Handy–Bessis bounds for a linear rotor in the potential −12 cos²θ − 4 cos³θ + 40 cos⁶θ, with M = 2

A linear rigid rotor at an angle θ to a field has H = J² + V, with V = −12 cos²θ − 4 cos³θ + 40 cos⁶θ, in units of its rotational constant. Its angular momentum about the field is M = 2, and J is not truncated. Bound the lowest level of this sector, E₀.

Bounds, including derived ones, are rounded outwards (lower ones down, upper ones up). Widths and widening factors come from the printed numbers.

Let z = cos θ, with a prime for d/dz. The lowest state has no node, so μₜ = ∫zᵗ Gψ dz, with G = (1 − z²), are the moments of a positive measure. For a test function Gh, (H − E)Gh = GR with
  R = (z² − 1)h″ + 6zh′ + (40z⁶ − 4z³ − 12z² + 6 − E)h.
At E = E₀, ∫GRψ dz = 0. Taking h = zᵗ gives
  40μₜ₊₆ − 4μₜ₊₃ − 12μₜ₊₂ + [(t + 2)(t + 3) − E]μₜ − t(t − 1)μₜ₋₂ = 0
With μ₀ = 1, in terms of E, μ₁, μ₂, μ₃, μ₄ and μ₅,
  μ₆ = −0.15 + 0.025E + 0.3μ₂ + 0.1μ₃
  μ₇ = −0.3μ₁ + 0.025Eμ₁ + 0.3μ₃ + 0.1μ₄
  μ₈ = 0.05 − 0.5μ₂ + 0.025Eμ₂ + 0.3μ₄ + 0.1μ₅
  μ₉ = (−6 + E + 60μ₁ + 12μ₂ − 296μ₃ + 10Eμ₃ + 120μ₅)/400

Their Hankel matrix must be positive, also when weighted by 1 − z². For instance,
  μ₄μ₆ − μ₅² = −0.15μ₄ + 0.025Eμ₄ + 0.3μ₂μ₄ + 0.1μ₃μ₄ − μ₅² ≥ 0
Where that fails, some h has R > 0, which the integral above forbids at E₀. At E = 4,
  h = z² + 0.2z + 1.5
  h′ = 2z + 0.2
  h″ = 2
  R = 40z⁸ + 8z⁷ + 60z⁶ − 4z⁵ − 12.8z⁴ − 8.4z³ − 2z² + 1.6z + 1
R is positive for −1 < z < 1, with minimum 0.48 at z ≈ 0.496. As h > 0 too, the local energy E + R/h exceeds E, and E₀ > 4 (Barta).
At E = 4.86,
  h = −z⁶ − z⁵ − 3z⁴ + z³ + 2.7z² + 0.9z + 4.8
  h′ = −6z⁵ − 5z⁴ − 12z³ + 3z² + 5.4z + 0.9
  h″ = −30z⁴ − 20z³ − 36z² + 6z + 5.4
  R = −40z¹² − 40z¹¹ − 120z¹⁰ + 44z⁹ + 124z⁸ + 60z⁷ + 156.86z⁶ − 73.94z⁵ − 117.42z⁴ + 15.14z³ + 19.278z² + 0.426z + 0.072
R is positive for −1 < z < 1, with minimum 0.023 at z ≈ −0.513. Also h > 0, so E₀ > 4.86.
At E = 8,
  h = z² − 1.2
  h′ = 2z
  h″ = 2
  R = 40z⁸ − 48z⁶ − 4z⁵ − 12z⁴ + 4.8z³ + 26.4z² + 0.4
R is positive for −1 < z < 1, with minimum 0.40 at z = 0. Here h < 0, so the local energy E + R/h is below E, and E₀ < 8.
At E = 5.14,
  h = z⁶ + 0.3z⁵ + z⁴ − 0.4z³ − 0.84z² − 0.32z − 1.87
  h′ = 6z⁵ + 1.5z⁴ + 4z³ − 1.2z² − 1.68z − 0.32
  h″ = 30z⁴ + 6z³ + 12z² − 2.4z − 1.68
  R = 40z¹² + 12z¹¹ + 40z¹⁰ − 20z⁹ − 46.8z⁸ − 20.4z⁷ − 18.34z⁶ + 23.418z⁵ + 18.22z⁴ − 4.624z³ − 2.0424z² + 0.2048z + 0.0718
R is positive for −1 < z < 1, with minimum 0.0059 at z ≈ −0.217. Here h < 0, so the local energy E + R/h is below E, and E₀ < 5.14.
The table has the best bounds found as more moments are used, each with an exactly checked h. Diagonalization guides the search for E. The interval's width is relative to the first excitation energy in this sector, E₁ − E₀ ≈ 5.93.

moments up to | matrix size | E₀ | width | seconds
z⁶ | 4 | [2.6, 38.1] | 6.0 | 0.04
z⁸ | 5 | [4.3, 7.4] | 0.52 | 0.03
z¹⁰ | 6 | [4.78, 5.38] | 0.10 | 0.05
z¹² | 7 | [4.91, 5.12] | 0.035 | 0.05
z¹⁴ | 8 | [5.030, 5.075] | 0.0076 | 0.06
z¹⁶ | 9 | [5.0569, 5.0634] | 0.0011 | 0.07
z²⁰ | 11 | [5.05914, 5.05934] | 3.4×10⁻⁵ | 0.1
z²⁴ | 13 | [5.0592313, 5.0592349] | 6.1×10⁻⁷ | 0.2
z²⁸ | 15 | [5.05923344, 5.05923350] | 1.0×10⁻⁸ | 0.2

With moments up to z¹⁰: leaving out the matrix weighted by 1 − z² widens the interval to [4.3, 5.38], by a factor of 1.8.

Perturbation theory about the free rotor multiplies its lowest state by 1 + h₁ + h₂ + …, with
  h₁ = (33z + 84z² + 33z³ − 100z⁴ − 120z⁶)/198
Its partial sums, of the terms as rounded, compare with the best bounds on E₀ as follows.

order | energy term | sum | (sum − nearer bound)/(E₁ − E₀)
0 and 1 | 170/33 ≈ 5.151515 | 5.151515 | 0.016
2 | ≈ −0.105953 | 5.045562 | −0.0023
3 | ≈ 0.022230 | 5.067792 | 0.0014
4 | ≈ −0.012493 | 5.055299 | −6.6×10⁻⁴
5 | ≈ 0.005773 | 5.061072 | 3.1×10⁻⁴
6 | ≈ −0.002698 | 5.058374 | −1.4×10⁻⁴

Let E* be the lowest level for M = 3. With test functions (1 − z²)^(3/2) h,
  R = (z² − 1)h″ + 8zh′ + (40z⁶ − 4z³ − 12z² + 12 − E)h
  40μₜ₊₆ − 4μₜ₊₃ − 12μₜ₊₂ + [(t + 3)(t + 4) − E]μₜ − t(t − 1)μₜ₋₂ = 0
  μ₆ = −0.3 + 0.025E + 0.3μ₂ + 0.1μ₃
  μ₇ = −0.5μ₁ + 0.025Eμ₁ + 0.3μ₃ + 0.1μ₄
  μ₈ = 0.05 − 0.75μ₂ + 0.025Eμ₂ + 0.3μ₄ + 0.1μ₅
At E = 10.8,
  h = −z⁴ + z³ + 3z² + 0.6z + 5.1
  h′ = −4z³ + 3z² + 6z + 0.6
  h″ = −12z² + 6z + 6
  R = −40z¹⁰ + 40z⁹ + 120z⁸ + 28z⁷ + 212z⁶ − 24z⁵ − 83.6z⁴ + 3.6z³ + 8.4z² − 0.48z + 0.12
R is positive for −1 < z < 1, with minimum 0.11 at z ≈ 0.419. Also h > 0, so E* > 10.8.
At E = 11.5,
  h = z⁴ − 0.5z² − 0.1z − 1.2
  h′ = 4z³ − z − 0.1
  h″ = 12z² − 1
  R = 40z¹⁰ − 20z⁸ − 8z⁷ − 60z⁶ + 2z⁵ + 50.9z⁴ + 6z³ − 6.85z² − 0.85z + 0.4
R is positive for −1 < z < 1, with minimum 0.037 at z ≈ 0.261. Here h < 0, so the local energy E + R/h is below E, and E* < 11.5.
Moments up to z²⁸ put E* in [11.08510980, 11.08510982], and E* − E₀ in [6.02587630, 6.02587638].